One electron on the bare nuclei of C₃HNO₃ (SMILES N#CC(=O)C(=O)O)

The 8 nuclei of C₃HNO₃ are fixed by this idealized Z-matrix, in bohr and degrees:
N1
C2 N1 2.2
C3 C2 2.75 N1 180
O4 C3 2.3 C2 121
C5 C3 2.9 C2 118 O4 180
O6 C5 2.3 C3 124 C2 0
O7 C5 2.55 C3 114 C2 180
H8 O7 1.85 C5 106 C3 180
One nonrelativistic electron in ℝ³ has H = −½Δ − Σ Zᵢ/rᵢ in atomic units. We enclose the deepest levels of this ion, C₃HNO₃⁴⁹⁺.

Bounds are rounded outwards (lower ones down, upper ones up). Percentages come from the printed numbers.

Near a nucleus Z, the other 7 attract by Φ + U₁ + U₂ + …, where the multipole Uₗ has the angular mean square (Mₗrˡ)²/(2l+1), so M₁ is the field. Its 1s level should be near e = −Z²/2 − Φ. Distances are shown rounded, but all sums use them unrounded.
N1: Φ = 6/2.2 + 6/4.95 + 8/6.44 + 6/6.81 + 8/6.96 + 8/9.17 + 1/10.3 ≈ 8.180, so e ≈ −32.680. The fields, 1.2 from C2, 0.24 from C3, 0.19 from O4, 0.17 from O6 and 3 more, combine to M₁ = 2.02; M₂ = 0.672 and M₃ = 0.272.
C2: Φ = 7/2.2 + 6/2.75 + 8/4.40 + 6/4.84 + 8/5.50 + 8/7.07 + 1/8.37 ≈ 11.125, so e ≈ −29.125. The fields, 1.4 from N1, 0.79 from C3, 0.41 from O4, 0.26 from O6 and 3 more, combine to M₁ = 0.335; M₂ = 1.06 and M₃ = 0.184.
C3: Φ = 7/4.95 + 6/2.75 + 8/2.3 + 6/2.9 + 8/4.60 + 8/4.57 + 1/6.13 ≈ 12.794, so e ≈ −30.794. The fields, 1.5 from O4, 0.79 from C2, 0.71 from C5, 0.38 from O7 and 3 more, combine to M₁ = 0.410; M₂ = 0.763 and M₃ = 0.402.
O4: Φ = 7/6.44 + 6/4.40 + 6/2.3 + 6/4.54 + 8/6.62 + 8/5.13 + 1/6.95 ≈ 9.291, so e ≈ −41.291. The fields, 1.1 from C3, 0.31 from C2, 0.30 from O7, 0.29 from C5 and 3 more, combine to M₁ = 2.10; M₂ = 0.595 and M₃ = 0.220.
C5: Φ = 7/6.81 + 6/4.84 + 6/2.9 + 8/4.54 + 8/2.3 + 8/2.55 + 1/3.54 ≈ 12.997, so e ≈ −30.997. The fields, 1.5 from O6, 1.2 from O7, 0.71 from C3, 0.39 from O4 and 3 more, combine to M₁ = 0.139; M₂ = 0.834 and M₃ = 0.450.
O6: Φ = 7/6.96 + 6/5.50 + 6/4.60 + 8/6.62 + 6/2.3 + 8/4.24 + 1/4.28 ≈ 9.336, so e ≈ −41.336. The fields, 1.1 from C5, 0.44 from O7, 0.28 from C3, 0.20 from C2 and 3 more, combine to M₁ = 2.10; M₂ = 0.608 and M₃ = 0.225.
O7: Φ = 7/9.17 + 6/7.07 + 6/4.57 + 8/5.13 + 6/2.55 + 8/4.24 + 1/1.85 ≈ 9.260, so e ≈ −41.260. The fields, 0.92 from C5, 0.44 from O6, 0.30 from O4, 0.29 from H8 and 3 more, combine to M₁ = 1.80; M₂ = 0.475 and M₃ = 0.192.

Cutting space into disjoint balls and their exterior, with Neumann conditions, lowers every level. For a nucleus alone in a ball of radius d, the slopes of hydrogen's regular s and p solutions at Zd give floors, in units of Z²: O (d = 0.7) has its first two levels above −0.503×64 and −0.181×64; N (d = 0.8) has its first two levels above −0.503×49 and −0.181×49; C (d = 0.8) has its first two levels above −0.509×36 and −0.193×36; H (d = 0.5) has no level under −3.056. In C5's ball the others attract by at most Σ Z/(distance − 0.8) ≈ 7/6.01 + 6/4.04 + 6/2.1 + 8/3.74 + 8/1.5 + 8/1.75 + 1/2.74, which rounds up to 18.0. The exterior's potential is harmonic, so it is lowest on some ball's surface. For each ball, here are that attraction, the floors under its first two levels, and the floor under the potential on its surface.
ball | others | first | second | surface
N1 | 10.6 | −35.3 | −19.5 | −19.4
C2 | 14.9 | −33.3 | −21.9 | −22.4
C3 | 17.4 | −35.8 | −24.4 | −24.9
O4, O7 | 11.5 | −43.7 | −23.1 | −23.0
C5 | 18.0 | −36.4 | −25.0 | −25.5
O6 | 11.6 | −43.8 | −23.2 | −23.1
H8 | 13.8 | −16.9 | – | −15.8
So at most 7 levels lie under ρ = −25.5, set by C5's surface, and the ground energy is at least −43.8, against −1250 for the united atom.

With that count, Temple's lower bound lies about σ²/(−25.5 − e) under the energy of a trial function with variance σ². A plain 1s has σ² ≈ M₁²/Z² + 9M₂²/2Z⁴ + 45M₃²/Z⁶. The factor 1 + Σ Uₗ(1/(lZ²) + r/((l+1)Z)), over l ≤ L, cancels those multipoles and gains about 9M₁²/4Z⁴ + 15M₂²/2Z⁶ + 525M₃²/8Z⁸.
N1: σ² ≈ 2.02²/49 + 0.672²/534 + 0.272²/2614 ≈ 0.084, and with every remainder bounded it is at most 0.085, costing 0.085/7.18 = 0.012. Polarizing gains 0.0038 + 2.9×10⁻⁵ + 8.4×10⁻⁷, and leaves σ² ≤ 0.0015, 0.00018, 0.00014 for L = 1, 2, 3.
C2: σ² ≈ 0.335²/36 + 1.06²/288 + 0.184²/1037 ≈ 0.0071, and with every remainder bounded it is at most 0.0073, costing 0.0073/3.63 = 0.0020. Polarizing gains 0.00019 + 0.00018 + 1.3×10⁻⁶, and leaves σ² ≤ 0.0042, 7.8×10⁻⁵, 4.7×10⁻⁵ for L = 1, 2, 3.
C3: σ² ≈ 0.410²/36 + 0.763²/288 + 0.402²/1037 ≈ 0.0068, and with every remainder bounded it is at most 0.0071, costing 0.0071/5.29 = 0.0013. Polarizing gains 0.00029 + 9.4×10⁻⁵ + 6.3×10⁻⁶, and leaves σ² ≤ 0.0024, 0.00022, 2.8×10⁻⁵ for L = 1, 2, 3.
O4: σ² ≈ 2.10²/64 + 0.595²/910 + 0.220²/5825 ≈ 0.069, and with every remainder bounded it is at most 0.070, costing 0.070/15.8 = 0.0044. Polarizing gains 0.0024 + 1.0×10⁻⁵ + 1.9×10⁻⁷, and leaves σ² ≤ 0.00062, 6.0×10⁻⁵, 4.7×10⁻⁵ for L = 1, 2, 3.
C5: σ² ≈ 0.139²/36 + 0.834²/288 + 0.450²/1037 ≈ 0.0031, and with every remainder bounded it is at most 0.0033, costing 0.0033/5.50 = 0.00060. Polarizing gains 3.4×10⁻⁵ + 0.00011 + 7.9×10⁻⁶, and leaves σ² ≤ 0.0028, 0.00027, 2.9×10⁻⁵ for L = 1, 2, 3.
O6: σ² ≈ 2.10²/64 + 0.608²/910 + 0.225²/5825 ≈ 0.069, and with every remainder bounded it is at most 0.070, costing 0.070/15.8 = 0.0044. Polarizing gains 0.0024 + 1.1×10⁻⁵ + 2.0×10⁻⁷, and leaves σ² ≤ 0.00064, 6.1×10⁻⁵, 4.8×10⁻⁵ for L = 1, 2, 3.
O7: σ² ≈ 1.80²/64 + 0.475²/910 + 0.192²/5825 ≈ 0.051, and with every remainder bounded it is at most 0.052, costing 0.052/15.8 = 0.0033. Polarizing gains 0.0018 + 6.5×10⁻⁶ + 1.4×10⁻⁷, and leaves σ² ≤ 0.00038, 3.5×10⁻⁵, 2.6×10⁻⁵ for L = 1, 2, 3.

Lehmann's method treats the 7 functions together: if (H−λ)(H−ρ) is negative on the span of m of them, m levels lie between λ and ρ. Terms between sites are bounded by Cauchy–Schwarz. This and Ritz's upper bounds take 0.9 s of interval arithmetic. The table has each level's enclosure without polarization, its widths before rounding as L grows, and the best enclosure.
level | near | L=0 | widths at L=1, 2, 3 | best | width/Φ
1 | O6 | [−41.3400, −41.3355] | 4×10⁻⁵, 3×10⁻⁶, 3×10⁻⁶ | [−41.337997, −41.337993] | 4×10⁻⁵%
2 | O4 | [−41.2953, −41.2908] | 4×10⁻⁵, 3×10⁻⁶, 3×10⁻⁶ | [−41.293313, −41.293309] | 4×10⁻⁵%
3 | O7 | [−41.2638, −41.2604] | 2×10⁻⁵, 2×10⁻⁶, 1×10⁻⁶ | [−41.262293, −41.262291] | 2×10⁻⁵%
4 | N1 | [−32.692, −32.680] | 0.0002, 2×10⁻⁵, 2×10⁻⁵ | [−32.68412, −32.68409] | 0.0004%
5 | C5 | [−30.99799, −30.99738] | 0.0005, 5×10⁻⁵, 1×10⁻⁵ | [−30.997547, −30.997536] | 8×10⁻⁵%
6 | C3 | [−30.7956, −30.7942] | 0.0004, 4×10⁻⁵, 9×10⁻⁶ | [−30.794602, −30.794592] | 8×10⁻⁵%
7 | C2 | [−29.1275, −29.1253] | 0.001, 2×10⁻⁵, 2×10⁻⁵ | [−29.12578, −29.12576] | 0.0002%

The O levels spread over at least 0.0757, from O6 up to O7. The C levels spread over at least 1.87, from C5 up to C2. To more digits N1's e is in [−32.6802303, −32.6802302], so level 4 lies between 0.00385 and 0.00389 below it. The balls' −43.8 was 6.0% too low.